Tsirelson's bound for a Bell operator with 5 + 5 observables

Hermitian operators Aᵢ on one system and Bⱼ on another all square to 1. Let E₀ be the least mean of H over all such operators and all states. Does the bound for numbers ±1 still hold?
  (a) H = A₁(2B₁ + 2B₂) + A₂(B₁ + 2B₂ − B₄ − B₅) + A₃(B₁ − B₃ − B₄ − B₅) + A₄(B₂ − B₃ + B₄) + A₅(B₄ − B₅)
  (b) H = A₁(B₁ + B₂) + A₂(B₁ − B₂ + 2B₄ + 2B₅) + A₃(B₁ + B₃ + B₄ − 2B₅) + A₄(2B₂ − 2B₃ − B₄) + A₅(B₄ − B₅)
  (c) H = A₁(B₁ + B₂) + A₂(B₁ − 2B₂ − B₄ + B₅) + A₃(2B₁ + B₃ − 2B₄ + B₅) + A₄(B₂ − B₃ − 2B₄) + A₅(2B₄ − 2B₅)

Bounds are rounded outwards (lower ones down, upper ones up). Percentages come from the rounded numbers as printed.

(a) Write H = Σ AᵢCᵢ. With numbers ±1, the best A's give −Σ|Cᵢ|, and B₁ = 1 loses nothing. The signs of the B's give Σ|Cᵢ| = 8 for +++++, 10 for ++++−, 10 for +++−+, 12 for +++−−, 8 for ++−++, 14 for ++−+−, 12 for ++−−+, 14 for ++−−−, 6 for +−+++, 4 for +−++−, 6 for +−+−+, 6 for +−+−−, 4 for +−−++, 6 for +−−+−, 6 for +−−−+, 6 for +−−−−. So classically H ≥ −14.

For operators, with braces for anticommutators,
  C₁² = 8 + 4{B₁, B₂}
  C₂² = 7 + 2{B₁, B₂} − {B₁, B₄} − {B₁, B₅} − 2{B₂, B₄} − 2{B₂, B₅} + {B₄, B₅}
  C₃² = 4 − {B₁, B₃} − {B₁, B₄} − {B₁, B₅} + {B₃, B₄} + {B₃, B₅} + {B₄, B₅}
  C₄² = 3 − {B₂, B₃} + {B₂, B₄} − {B₃, B₄}
  C₅² = 2 − {B₄, B₅}
Weights are chosen roughly in proportion to 1/√⟨Cᵢ²⟩ at a numerical minimum of ⟨H⟩. The anticommutators cancel or fit into squares: W = C₁² + C₂² + C₃² + 2C₄² + 3C₅² = 31 + 6{B₁, B₂} − {B₁, B₃} − 2{B₁, B₄} − 2{B₁, B₅} − 2{B₂, B₃} − 2{B₂, B₅} − {B₃, B₄} + {B₃, B₅} − {B₄, B₅} = 60 − [(2B₁ + B₃ + B₄ + B₅)² + (B₂ − B₃ + 2B₅)² + (1/2)(−B₁ + 3B₂ + 2B₃)² + (9/2)(B₁ − B₂)²] ≤ 60. As ⟨AᵢCᵢ⟩² ≤ ⟨Cᵢ²⟩, Cauchy–Schwarz gives ⟨H⟩² ≤ (1 + 1 + 1 + 1/2 + 1/3)·60 = 230, and E₀ ≥ −√230 ≥ −15.1658.

In a singlet, spin components along unit vectors a and b have the mean product −a·b, so an Aᵢ along Cᵢ gives minus its length. With Pauli matrices Z and X, take B₁ = Z, B₂ = Z, B₃ = −(12/13)Z − (5/13)X, B₄ = −(5/13)Z + (12/13)X, B₅ = −(12/13)Z − (5/13)X. Then
  C₁ = 4Z, of length 4
  C₂ = (56/13)Z − (7/13)X, of length 7√65/13
  C₃ = (42/13)Z − (2/13)X, of length 2√442/13
  C₄ = (20/13)Z + (17/13)X, of length √689/13
  C₅ = (7/13)Z + (17/13)X, of length √2
and ⟨H⟩ ≤ −15.0089, which breaks the classical bound.

Hence −15.1658 ≤ E₀ ≤ −15.0089, a gap of 16% of the trial state's violation of the classical bound (15.0089 − 14 = 1.0089).

(b) The signs of the B's give Σ|Cᵢ| = 8 for +++++, 10 for ++++−, 6 for +++−+, 10 for +++−−, 10 for ++−++, 10 for ++−+−, 12 for ++−−+, 12 for ++−−−, 12 for +−+++, 14 for +−++−, 8 for +−+−+, 8 for +−+−−, 8 for +−−++, 8 for +−−+−, 8 for +−−−+, 4 for +−−−−. So classically H ≥ −14.

For operators,
  C₁² = 2 + {B₁, B₂}
  C₂² = 10 − {B₁, B₂} + 2{B₁, B₄} + 2{B₁, B₅} − 2{B₂, B₄} − 2{B₂, B₅} + 4{B₄, B₅}
  C₃² = 7 + {B₁, B₃} + {B₁, B₄} − 2{B₁, B₅} + {B₃, B₄} − 2{B₃, B₅} − 2{B₄, B₅}
  C₄² = 9 − 4{B₂, B₃} − 2{B₂, B₄} + 2{B₃, B₄}
  C₅² = 2 − {B₄, B₅}
Then W = 4C₁² + C₂² + C₃² + C₄² + 3C₅² = 40 + 3{B₁, B₂} + {B₁, B₃} + 3{B₁, B₄} − 4{B₂, B₃} − 4{B₂, B₄} − 2{B₂, B₅} + 3{B₃, B₄} − 2{B₃, B₅} − {B₄, B₅} = 68 − [(1/2)(2B₂ + 2B₃ + B₄ + 2B₅)² + (1/3)(3B₁ − 3B₂ − B₃ − 3B₄)² + (B₂ + B₃)² + (1/22)(−10B₃ + 11B₄)² + (4/33)B₃²] ≤ 68. So ⟨H⟩² ≤ (1/4 + 1 + 1 + 1 + 1/3)·68 = 731/3, and E₀ ≥ −15.6099.

Take B₁ = Z, B₂ = −(5/13)Z − (12/13)X, B₃ = (4/5)Z + (3/5)X, B₄ = (4/5)Z + (3/5)X, B₅ = −(4/5)Z + (3/5)X. Then
  C₁ = (8/13)Z − (12/13)X, of length 4√13/13
  C₂ = (18/13)Z + (216/65)X, of length 18/5
  C₃ = (21/5)Z, of length 21/5
  C₄ = −(206/65)Z − (237/65)X, of length √98605/65
  C₅ = (8/5)Z, of length 8/5
and ⟨H⟩ ≤ −15.3403, which breaks the classical bound.

Hence −15.6099 ≤ E₀ ≤ −15.3403, a gap of 20% of the trial state's violation of the classical bound (15.3403 − 14 = 1.3403).

(c) The signs of the B's give Σ|Cᵢ| = 7 for +++++, 11 for ++++−, 15 for +++−+, 9 for +++−−, 3 for ++−++, 11 for ++−+−, 15 for ++−−+, 9 for ++−−−, 9 for +−+++, 9 for +−++−, 15 for +−+−+, 7 for +−+−−, 5 for +−−++, 9 for +−−+−, 15 for +−−−+, 7 for +−−−−. So classically H ≥ −15.

For operators,
  C₁² = 2 + {B₁, B₂}
  C₂² = 7 − 2{B₁, B₂} − {B₁, B₄} + {B₁, B₅} + 2{B₂, B₄} − 2{B₂, B₅} − {B₄, B₅}
  C₃² = 10 + 2{B₁, B₃} − 4{B₁, B₄} + 2{B₁, B₅} − 2{B₃, B₄} + {B₃, B₅} − 2{B₄, B₅}
  C₄² = 6 − {B₂, B₃} − 2{B₂, B₄} + 2{B₃, B₄}
  C₅² = 8 − 4{B₄, B₅}
Then W = 4C₁² + C₂² + C₃² + 2C₄² + C₅² = 45 + 2{B₁, B₂} + 2{B₁, B₃} − 5{B₁, B₄} + 3{B₁, B₅} − 2{B₂, B₃} − 2{B₂, B₄} − 2{B₂, B₅} + 2{B₃, B₄} + {B₃, B₅} − 7{B₄, B₅} = 82 − [(−B₁ + 2B₂ + B₃ + B₄ + B₅)² + (−B₁ + B₃ − 3B₄ − 2B₅)² + 3(B₁ + B₄)² + 4(B₁ − B₅)²] ≤ 82. So ⟨H⟩² ≤ (1/4 + 1 + 1 + 1/2 + 1)·82 = 615/2, and E₀ ≥ −√1230/2 ≥ −17.5357.

Take B₁ = Z, B₂ = X, B₃ = (5/13)Z − (12/13)X, B₄ = −Z, B₅ = (12/13)Z − (5/13)X. Then
  C₁ = Z + X, of length √2
  C₂ = (38/13)Z − (31/13)X, of length √2405/13
  C₃ = (69/13)Z − (17/13)X, of length 5√202/13
  C₄ = (21/13)Z + (25/13)X, of length √1066/13
  C₅ = −(50/13)Z + (10/13)X, of length 10√26/13
and ⟨H⟩ ≤ −17.0868, which breaks the classical bound.

Hence −17.5357 ≤ E₀ ≤ −17.0868, a gap of 22% of the trial state's violation of the classical bound (17.0868 − 15 = 2.0868).